A moment hierarchy for spins 1 on a polyhedron of 3 triangles, 9 quadrilaterals and 3 pentagons

All 17 sites have spin s = 1. H = Σ J Sᵢ·Sⱼ over 30 bonds:
J = 1 on the path 1–2–…–17, 1–10, 1–17, 2–9, 3–17, 4–9, 5–16, 6–9, 7–16, 8–13, 9–12, 11–14, 14–16, 14–17, 15–17
It has 1.3×10⁸ states and 6 site symmetries. Enclose its ground-state energy E₀.

Bounds are rounded outwards (lower ones down, upper ones up). Gaps and percentages come from the printed bounds.

Luttinger–Tisza. As a matrix, J + diag(μ) ⪰ 0 for μ = 2.87 on {1,3,5,7,11,13}, 2.96 on {2,6,12}, 2.91 on {4,8,10}, 5.88 on {9}, 2.02 on {14,16,17} and 2.15 on {15}. Then H + ½Σ μSᵢ² is a sum of squares, and E₀ ≥ −½Σ μ s(s+1) = −½(6×2.87×2 + 3×2.96×2 + 3×2.91×2 + 5.88×2 + 3×2.02×2 + 2.15×2) ≥ −48.920. With s² instead, unentangled states have ⟨H⟩ ≥ −24.460.

Or split H into solvable pieces and their symmetry images, and add up the minima. S(A) sums the spins on the sites A:
  S₉·S(2,4,6,8,10,12) ≥ −1×(6 + 1) = −7
  S₁·S(2,10,17) ≥ −1×(3 + 1) = −4 [6 images]
  0.5 S(14,15,16,17)² ≥ 0
Subtract the squares' s(s+1) terms, 2×2 = 4. So E₀ ≥ −7 − 6×4 − 4 = −35. Luttinger–Tisza's optimum would make S₉·S(2,4,6,8,10,12) ≈ −11.8, below its minimum.

Singlets on 1–17, 3–4, 5–16, 6–7, 8–13, 9–12, 10–11, 14–15 give E₀ ≤ −8×2 = −16.

Matrix-product states of spin 1 keeping 10, 30, 100 and 300 multiplets (10 s) certify E₀ ≤ −30.425, −31.051, −31.161 and −31.165. From below, minimize ⟨H⟩ over moments that obey ⟨O†O⟩ ≥ 0 for O in a growing span of operators, and two commutator conditions that any ground state meets. Quadratics are Sᵢ·Sⱼ, Sᵢ×Sⱼ and the symmetric traceless tensors SᵢᵃSⱼᵇ (also with i = j). Gaps are relative to the best trial energy, −31.165:
  the identity and the 17 spins, which is Luttinger–Tisza with the best μ (31 moments, <0.1 s): E₀ ≥ −48.805, gap 57%
  + quadratics on the 30 bonds (343 moments, 0.1 s): E₀ ≥ −32.615, gap 4.7%
  + quadratics on 84 pairs within distance 2 (1356 moments, 3 s): E₀ ≥ −32.080, gap 2.9%
  + quadratics on all 136 pairs (1682 moments, 8 s): E₀ ≥ −31.827, gap 2.1%
  + ⟨[H, Sᵢ·Sⱼ×Sₖ]⟩ = 0 (1682 moments, 8 s): E₀ ≥ −31.798, gap 2.0%
  + ⟨[O†, [H, O]]⟩ ≥ 0 (1682 moments, 16 s): E₀ ≥ −31.719, gap 1.8%
So −1.8659 ≤ E₀/17 ≤ −1.8332. Entanglement gains at least −24.46 + 31.165 = 6.705, and the enclosure's width, 0.554, is 8.3% of that.

The quadratics gain 16.978 in reaching −31.827. That bound falls to −33.252 (8% of the gain lost) without Sᵢ·Sⱼ, falls to −38.594 (40% of the gain lost) without Sᵢ×Sⱼ and falls to −31.836 (under 1% of the gain lost) without the tensors.

Uncertified mean ⟨Sᵢ·Sⱼ⟩ in the last relaxation (trial state in brackets), for 40 of the 136 pairs:
  distance 1: −1.309 (−1.272) on 6 pairs like 1–2, −1.215 (−1.166) on 6 pairs like 1–10, −1.235 (−1.348) on 6 pairs like 1–17, −1.057 (−1.066) on 3 pairs like 2–9, −1.107 (−1.112) on 3 pairs like 4–9, −0.893 (−1.030) on 3 pairs like 14–15, 0.0003 (0.391) on 3 pairs like 14–16
  distance 2: 0.921 (0.932) on 3 pairs like 1–3
  distance 3: −0.768 (−0.790) on 6 pairs like 1–4
  distance 4: 0.838 (0.840) on 9–15
The pieces' gap of 12% arises as the trial state's unrounded correlations give S₉·S(2,4,6,8,10,12) ≈ −6.53 against −7, S₁·S(2,10,17) ≈ −3.79 against −4 and 0.5 S(14,15,16,17)² ≈ 2.1 against 0.

With ⟨H⟩ at most the trial energy, quadratics and commutators certify that in any ground state ⟨Sᵢ·Sⱼ⟩, averaged over the 3 pairs like 14–16, is in [−0.504, 0.594], which leaves its sign open. Likewise S(S+1) ≤ 4.7, so the total spin is at most 1.